Closed-form bounds for an acyclic C₁₁H₁₃ radical in the Hubbard model

The molecule is C₁₁H₁₃, with the SMILES [CH2]C=CC(C=CC=C)=CC=C. Its 11 carbons, numbered in that order, have one π orbital each, and the 10 bonds are 1–2–…–8, 9–10–11 and 4–9. The Hamiltonian is H = −t Σ hᵢⱼ + U Σ nᵢ↑nᵢ↓, where hᵢⱼ = Σσ (c†ᵢσ cⱼσ + h.c.) hops along a bond. Here t = 1 and U = 8, so energies are in units of t.

We bracket E₀, the lowest energy of this finite lattice model with 11 π electrons, from the bond graph and its spectrum. Working figures are rounded, while bounds come from interval arithmetic.

Bounds are rounded outwards (lower ones down, upper ones up), and working figures to the nearest. Gaps and percentages come from the printed bounds, and a percentage after “at least” is rounded down.

The graph is bipartite, with the six atoms 1, 3, 5, 7, 9 and 11 on one sublattice and five on the other, so by Lieb's theorem the ground state has spin 1/2. Its adjacency matrix A has one zero eigenvalue, and the others are ±x, where y = x² solves y⁵ − 10y⁴ + 35y³ − 52y² + 30y − 4 = 0. So x = 2.08397, 1.57184, 1.41421, 1 and 0.43173. Dropping the repulsion gives E₀ ≥ −2Σx ≥ −13.004.

At half filling the repulsion equals 4Σ(nᵢ − 1)². Give each atom all of its repulsion and half of each hop. Its d neighbours act as one orbital with hopping √d/2, so that star's lowest energy is 2 − √(4 + d). With three of degree 1, seven of degree 2 and one of degree 3, E₀ ≥ −3×0.2361 − 7×0.4495 − 0.6458 = −4.5006.

Langer and Mattis's bound splits H − 22 by spin, into two copies of Tσ + 2Σsᵢ(nᵢσ − ½), where Tσ is one spin's hopping and sᵢ = 2nᵢ,−σ − 1 = ±1 is conserved. With s the diagonal matrix of those signs, each is at least −½tr√(A² + 4 − 2(As + sA)). Changing sign on one sublattice reverses only the last term, so by concavity it can be dropped:
E₀ ≥ 22 − tr√(A² + 4) ≈ 22 − 2(2.8884 + 2.5438 + 2.4495 + 2.2361 + 2.0461) − 2 = −4.3278, and the certified bound is E₀ ≥ −4.328.

Counting closed walks avoids the eigenvalues. From tr A² = 20, Jensen's inequality gives E₀ ≥ 22 − 11√(20/11 + 4) ≥ −4.533. The graph has 10 bonds, 10 two-bond paths, 10 three-bond paths and one three-armed star, so tr A⁴ = 2×10 + 4×10 = 60 and tr A⁶ = 2×10 + 12×10 + 6×10 + 12×1 = 212. The Gauss rule with these moments of y = x² has nodes at the roots of 65y² − 283y + 160, 0.6678 and 3.6860, with weights 6.8074 and 4.1926. It can only overestimate √(y + 4), whose fourth derivative is negative, so E₀ ≥ −4.331, which recovers 99% of the 0.205 that Jensen lost.

For upper bounds, let the two spins fill the negative levels of −A with opposite staggered potentials ±Δ. At Δ = 3.8, with ω = √(x² + Δ²), each eigenvalue ±x contributes −x²/ω to the hopping energy and Δ/ω to the total staggered moment.

x | eigenvalues | ω | x²/ω | Δ/ω
2.08397 | 2 | 4.33393 | 1.00208 | 0.87680
1.57184 | 2 | 4.11226 | 0.60081 | 0.92407
1.41421 | 2 | 4.05463 | 0.49326 | 0.93720
1.00000 | 2 | 3.92938 | 0.25449 | 0.96707
0.43173 | 2 | 3.82445 | 0.04874 | 0.99361
0.00000 | 1 | 3.80000 | 0.00000 | 1.00000

The hopping energy is −4.79876, and the moment per atom is m = 0.945227. Each atom's double occupancy is (1 − mᵢ²)/4, and uneven moments only lower the total, so this spin-density wave's repulsion is at most 22(1 − m²) ≈ 2.34401, and E₀ ≤ −2.454. A self-consistent unrestricted determinant reaches −2.460, with |n↑ − n↓| = 0.97 (1, 8, 11), 0.94 (2, 3, 5, 6, 7, 9, 10) and 0.91 (4) on the atoms in brackets.

A product of singlets puts the two-electron ground state on 2–3, 4–9, 5–6, 7–8 and 10–11 (4 − √20 = −0.4721 each), and leaves one electron on atom 1. The other five bonds average to zero, so E₀ ≤ −2.360.

With the unrestricted determinant, −4.328 ≤ E₀ ≤ −2.460, a gap of 76% of that state's binding energy from separate atoms. A Lanczos vector over 213,444 determinants reaches −3.344, so at least 47% of that gap is on the upper side. Redoing the closed-form constructions at other U gives:

U | E₀ ≥ | ≤ spin-density wave | ≤ product of singlets | gap to the best of these
0.5 | −11.833 | −11.641 | −8.827 | 1.6%
1 | −10.813 | −10.295 | −7.807 | 5.0%
2 | −9.143 | −7.779 | −6.180 | 18%
4 | −6.820 | −4.659 | −4.142 | 46%
16 | −2.395 | −1.244 | −1.231 | 93%